Bounds on the lowest ²A₁ and ⁴B₂ levels of BHe₂⁶⁺ (isosceles triangle with apex angle 30°, R = 0.8 bohr)

Three electrons move in the continuum around fixed nuclei: He(1) and He(2) are each a distance R from B, at an angle of 30°, where R = 0.8. In atomic units Ĥ = h₁ + h₂ + h₃ + 1/r₁₂ + 1/r₁₃ + 1/r₂₃, with h = −∇²/2 − 2/r_He(1) − 5/r_B − 2/r_He(2). Energies omit the nuclear repulsion, 4/0.414 + 2·10/0.8 ≈ 34.66. The point group is C2v, with He(1) at (0, 0.21, −0.43), B at (0, 0, 0.34) and He(2) at (0, −0.21, −0.43). In each of the sectors ²A₁ (totally symmetric) and ⁴B₂ (transforming like y), the levels are E₀ ≤ E₁ ≤ …, with each multiplet counted once. Enclose E₀.

Bounds are rounded outwards (lower ones and ρ down, upper ones up). Percentage gaps come from the printed numbers.

The simplest bound unites the centres. With the hydrogen-like g_A = −∇²/2 − 9/r_A, h = (2/9)g_He(1) + (5/9)g_B + (2/9)g_He(2), so dropping the repulsion and filling each g's shells gives at least −91.125 for doublets (1s² 2s) and −60.75 for quartets (1s 2s 2p). The states of h below −2.08 are counted by the eigenvalues above 1 of its Birman–Schwinger kernel. Expanding that in 1950 Sturmians, with a bound on the rest, shows that eigenvalue number 30 is at most 0.963, so there are only 29: 12×a₁ + 7×b₂ + 7×b₁ + 3×a₂. Gaussian orbitals |i⟩ approximate those, and 2×a₁ + 2×b₂ + 2×b₁ more allow for correlation. Bounds on their residuals prove h ≥ Σ eᵢ|i⟩⟨i| − 2.08(1 − P), where P projects on all 35. These are the main ones used below, with their radius about the centre of charge, their mean inverse distance from each kind of centre (which shows where they sit) and their e:

orbital | √⟨r²⟩ | ⟨1/r_He(1)⟩ | ⟨1/r_B⟩ | e
1a₁ | 0.459 | 1.39 | 4.82 | −17.701
2a₁ | 0.626 | 2.72 | 1.73 | −11.612
1b₂ | 0.818 | 1.48 | 1.42 | −7.727
1b₁ | 0.850 | 1.23 | 1.45 | −7.339
3a₁ | 1.2 | 0.86 | 1.39 | −6.145
4a₁ | 1.1 | 1.28 | 1.27 | −5.209
2b₂ | 1.2 | 1.16 | 1.10 | −4.847
1a₂ | 1.4 | 0.82 | 0.84 | −4.056
3b₂ | 1.8 | 0.74 | 0.74 | −3.745
4b₂ | 2.3 | 0.62 | 0.60 | −2.658

Without repulsion a configuration has its bare energy, the sum of its e. Bazley's projection restores part of the repulsion: by Cauchy–Schwarz, 1/r₁₂ is at least the operator that is (Q r₁₂ Q)⁻¹ on a set Q of orbital pairs and 0 elsewhere. One use of it is to split Ĥ into pairs, as half the sum of hᵢ + hⱼ + 2/rᵢⱼ. Each term is then above −26.871 (³A₁) as a triplet and −30.476 (¹A₁) as a singlet. That gives (3/4)(−26.871 − 30.476) ≥ −43.011 for doublets, which have on average 3/2 pairs of each kind, and (3/2)(−26.871) ≥ −40.307 for quartets, whose three pairs are all triplets. With the three projected repulsions kept together, a state with an electron outside P is only known to lie above the other two electrons' bound plus that electron's −2.08. That is a ceiling on the bounds, at −32.835 − 2.08 = −34.915 for doublets and −28.079 − 2.08 = −30.159 for quartets. With all pairs in Q, the sectors with the lowest bounds are:

sector | lowest configuration | bare | configurations | E₀ ≥
²A₁ | (1a₁)² 2a₁ | −17.701 − 17.701 − 11.612 = −47.014 | 3790 | −41.815
²B₂ | (1a₁)² 1b₂ | −17.701 − 17.701 − 7.727 = −43.129 | 3570 | −38.146
²B₁ | (1a₁)² 1b₁ | −17.701 − 17.701 − 7.339 = −42.741 | 3570 | −37.762
²A₂ | (1a₁)² 1a₂ | −17.701 − 17.701 − 4.056 = −39.458 | 3350 | −35.422
⁴B₂ | 1a₁ 2a₁ 1b₂ | −17.701 − 11.612 − 7.727 = −37.040 | 1632 | −33.519
⁴B₁ | 1a₁ 2a₁ 1b₁ | −17.701 − 11.612 − 7.339 = −36.652 | 1632 | −33.165
⁴A₁ | 1a₁ 2a₁ 3a₁ | −17.701 − 11.612 − 6.145 = −35.458 | 1657 | −32.404
⁴A₂ | 1a₁ 2a₁ 1a₂ | −17.701 − 11.612 − 4.056 = −33.369 | 1624 | −30.687

The next bare energies in ²A₁ are (1a₁)² 3a₁ at −41.547, 1a₁ (2a₁)² at −40.925 and (1a₁)² 4a₁ at −40.611. The next bare energies in ⁴B₂ are 1a₁ 2a₁ 2b₂ at −34.160, 1a₁ 2a₁ 3b₂ at −33.058 and 1a₁ 2a₁ 4b₂ at −31.971. With Q limited to pairs of the lowest orbitals (22 s in all), the ceiling and the first two levels' bounds are:

orbitals | ²A₁ ceiling | E₀ ≥ | E₁ ≥ | ⁴B₂ ceiling | E₀ ≥ | E₁ ≥
2 | −35.227 | −42.336 | −39.293 | −30.255 | −35.903 | −33.023
3 | −35.222 | −42.330 | −39.288 | −30.255 | −33.797 | −33.023
4 | −35.216 | −42.324 | −39.282 | −30.255 | −33.797 | −33.023
6 | −35.159 | −42.196 | −37.717 | −30.217 | −33.749 | −32.985
9 | −35.148 | −42.163 | −37.318 | −30.209 | −33.698 | −31.875
13 | −35.144 | −42.158 | −37.308 | −30.208 | −33.658 | −31.284
29 | −35.121 | −42.110 | −37.241 | −30.197 | −33.623 | −31.231
32 | −34.957 | −41.872 | −37.019 | −30.163 | −33.564 | −31.165
35 | −34.915 | −41.815 | −36.963 | −30.159 | −33.519 | −31.158

For a normalized ψ of K symmetrized correlated Gaussians, λ = ⟨Ĥ⟩ is an upper bound and r = (Ĥ − λ)ψ is the residual. If λ < ρ ≤ E₁, then (Ĥ − E₀)(Ĥ − ρ) ≥ 0, which gives Temple's E₀ ≥ λ − ‖r‖²/(ρ − λ). Even with half its kinetic energy, h is certified to stay above −32. So with T the electrons' kinetic energy and any s > 0, Ĥ + c ≥ (T + s)/2 for c = 96 + s/2. Dividing the product by Ĥ + c discounts the residual's short wavelengths, and gives the weighted bound E₀ ≥ λ − μ(ρ + c)/(ρ − λ) for a certified μ ≥ 2⟨r|(T + s)⁻¹|r⟩. Both norms are rounded up far enough to cover the rounding of λ.

²A₁ has ρ = −36.97, s = 20 and c = 106:

K | λ | ‖r‖² | μ | Temple's bound | weighted bound | seconds
4 | −40.885 | 247 | 0.710 | −104.0 | −53.404 | 0.2
8 | −41.199 | 180 | 0.337 | −83.8 | −46.700 | 0.4
16 | −41.357 | 117 | 0.131 | −68.1 | −43.419 | 1
32 | −41.407 | 73.2 | 0.0397 | −58.0 | −42.025 | 3.0
64 | −41.423 | 35.2 | 0.00952 | −49.33 | −41.571 | 12
128 | −41.4266 | 19.6 | 0.00195 | −45.83 | −41.4569 | 48
256 | −41.42731 | 8.49 | 0.000394 | −43.34 | −41.43342 | 180

In the last row ρ − λ = 4.45731, so the weighted bound subtracts 0.000394·69.03/4.45731 ≤ 0.00611.

⁴B₂ has ρ = −31.16, s = 20 and c = 106:

K | λ | ‖r‖² | μ | Temple's bound | weighted bound | seconds
4 | −32.833 | 150 | 0.654 | −122.5 | −62.090 | 0.2
8 | −33.177 | 116 | 0.325 | −90.7 | −45.236 | 0.5
16 | −33.325 | 87.3 | 0.148 | −73.7 | −38.442 | 1.3
32 | −33.388 | 47.0 | 0.0467 | −54.5 | −34.957 | 3.9
64 | −33.405 | 28.7 | 0.0144 | −46.2 | −33.886 | 13
128 | −33.411 | 16.0 | 0.00350 | −40.52 | −33.528 | 47
256 | −33.4122 | 6.23 | 0.000908 | −36.18 | −33.4424 | 170

In the last row ρ − λ = 2.2522, so the weighted bound subtracts 0.000908·74.84/2.2522 ≤ 0.0302.

Here are the lower bounds together. In brackets is each one's gap to the best upper bound, relative to the ionization energy (the ion's ground energy, from a separate trial function, less this level's upper bound: −32.583 + 41.427 = 8.844 for ²A₁) and the mean electron repulsion (3.480 for ⁴B₂).

method | ²A₁ | ⁴B₂
united centres | −91.125 (562%) | −60.75 (786%)
bare | −47.014 (63%) | −37.040 (104%)
pairs | −43.011 (18%) | −40.307 (198%)
Bazley, 35 orbitals | −41.815 (4.4%) | −33.519 (3.1%)
Temple | −43.34 (22%) | −36.18 (80%)
weighted | −41.43342 (0.069%) | −33.4424 (0.87%)
E₀ ∈ | [−41.43342, −41.42731] | [−33.4424, −33.4122]

⁴B₂ − ²A₁ is in [7.98491, 8.02122], and the first row whose bound on ⁴B₂ proves that order is "bare". Adding at least 34.659 for the centres puts ²A₁ above −6.775, at least 17.197 above separated ground-state B³⁺ + He⁺ + He²⁺ (at most −(5 − 5/16)² − 2 ≤ −23.972, by a screened 1s² trial function). Adding at least 34.659 for the centres puts ⁴B₂ above 1.216, at least 17.716 above separated ground-state B⁴⁺ + He⁺ + He⁺ (−25/2 − 2 − 2 = −16.5). The lowest doublet is ²A₁, as the same methods give ²B₂ ≥ −38.146, ²B₁ ≥ −37.762 and ²A₂ ≥ −35.422. The lowest quartet is ⁴B₂, as the same methods give ⁴B₁ ≥ −33.165, ⁴A₁ ≥ −32.404 and ⁴A₂ ≥ −30.687. The last trial functions have these means, which are not bounds (Σ runs over the electrons or their pairs, and equivalent centres are averaged):

state | kinetic energy | r₁₂ | Σ1/rᵢⱼ | Σ1/r_He(1) | Σ1/r_B
²A₁ | 28.194 | 0.773 | 5.326 | 5.454 | 10.626
⁴B₂ | 23.329 | 1.00 | 3.480 | 5.417 | 7.711